Lower bounds from smaller clusters, for charges (−1, +4, −1, −1) of masses (3, 1, 1, 1)

Four point charges move in continuous three-dimensional space, with H = Σ pᵢ²/2mᵢ + Σᵢ<ⱼ qᵢqⱼ/rᵢⱼ and ħ = 1. Particles 1 to 4 have charges −1, +4, −1, −1 and masses 3, 1, 1, 1. E is the bottom of the spectrum, at zero total momentum, with identical particles symmetric in space. Labels such as 12 name groups of particles. Bound E by splitting H.

Bounds are rounded outwards (lower ones down, upper ones up). Gaps, and percentages of them, come from the printed numbers.

If H is split into pieces, E is at least the sum of their ground energies. An attraction −g/r with kinetic energy νk²/2, where the momentum k is conjugate to the separation, has the ground energy −g²/(2ν). An isolated pair has ν = 1/mᵢ + 1/mⱼ:
attracting pairs | g | ν | energy alone
12 | 4 | 4/3 | −6
23, 24 | 4 | 2 | −4

Drop the repulsions (13, 14, 34) and divide each particle's kinetic energy equally among its attractions. Rounded down, the pairs get ν₁₂ = 2/3; ν₂₃ = ν₂₄ = 4/3, so E ≥ −½[16/(2/3) + 2 × 16/(4/3)] = −24.000. Better, particle 2 gives 0.78 to 12, 0.11 to 23 and 0.11 to 24. Then ν₁₂ = 1.113; ν₂₃ = ν₂₄ = 1.11, and E ≥ −½[16/1.113 + 2 × 16/1.11] ≥ −21.603.

At zero total momentum p₁ can be eliminated, and any combination Σcₙpₙ with cⱼ − cᵢ = 1 (and c₁ = 0) is conjugate to the separation of i and j. A semidefinite program picks
k₁₂ = p₂ + 0.54p₃ + 0.54p₄, ν₁₂ = 1.157
k₂₃ = −0.23p₂ + 0.77p₃, ν₂₃ = 1.657
k₂₄ = −0.23p₂ + 0.77p₄, ν₂₄ = 1.657
To three decimals, Σνk² is 1.332p₂² + 1.32p₃² + 1.32p₄² + 0.663p₂·p₃ + 0.663p₂·p₄ + 0.675p₃·p₄, and twice the kinetic energy is 1.333p₂² + 1.333p₃² + 1.333p₄² + 0.667p₂·p₃ + 0.667p₂·p₄ + 0.667p₃·p₄. Unrounded, the latter minus the former is positive semidefinite. So E ≥ −½[16/1.157 + 2 × 16/1.657] ≥ −16.571.

A triple can also keep part of a repulsion. Each takes a positive part of the kinetic form, which fixes its three ν (rounded here, with their shares of the isolated values; the rest of each is spent in triples that lack that pair). Its energy is at least inf (hφ)/φ for its Hamiltonian h and any φ > 0 (Barta). Here log φ is a polynomial of 255 terms in compactified distances, and Bernstein expansions verify the infimum. With optimized shares:
123 (and likewise 124): potential −2/r₁₂ − 2.4/r₂₃ + 1/r₁₃, with ν₁₂ = 0.6503 (49%), ν₂₃ = 1.1471 (57%), ν₁₃ = 0.6097 (46%). Its pair 12 alone would have −3.076, and the triple is above −4.4626.
234: potential −1.6/r₂₃ − 1.6/r₂₄ + 1/r₃₄, with ν₂₃ = 0.7387 (37%), ν₂₄ = 0.7387 (37%), ν₃₄ = 0.6391 (32%). Its pair 23 alone would have −1.733, and the triple is above −2.3526.
So E ≥ −2 × 4.4626 − 2.3526 ≥ −11.278.

From above, 200 correlated Gaussians give E ≤ −11.076, in ball arithmetic. Relative to that energy:
pieces | E ≥ | gap | seconds
pairs, equal shares | −24.000 | 117% | –
pairs, tuned shares | −21.603 | 95% | –
pairs, mixed momenta | −16.571 | 50% | 0.02
triples | −11.278 | 1.8% | 48
Thus −11.278 ≤ E ≤ −11.076, from the row for triples. Triples close 96% of the gap that pairs leave.

The rest is uncertified. The triples' own trial energies add up to −11.249, so up to about 14% of their gap comes from bounding them, and the rest from the splitting. With the repulsions dropped, the best triples would give about −16.2. In the Gaussian state the repulsion is 3.02 (13, 14) and 1.14 (34), or 76% of the pairs' gap of 5.495. Each triple's mean in that state exceeds its bound. The last column is the loss, relative to |E|, of the best splitting without that triple and its copies.
triple | mean | excess, over all copies | loss without it
123 (×2) | −4.3971 | 0.1310 | 32%
234 | −2.2821 | 0.0705 | 11%

The relaxations' optimal ⟨1/r⟩, beside the Gaussian state's:
pairs | coupling | pairs' optimum | triples' optimum | Gaussians
12 | −4 | 3.46 | 3.0 | 3.02
13, 14 | +1 | dropped | 1.5 | 1.51
23, 24 | −4 | 2.41 | 1.8 | 1.78
34 | +1 | dropped | 1.1 | 1.14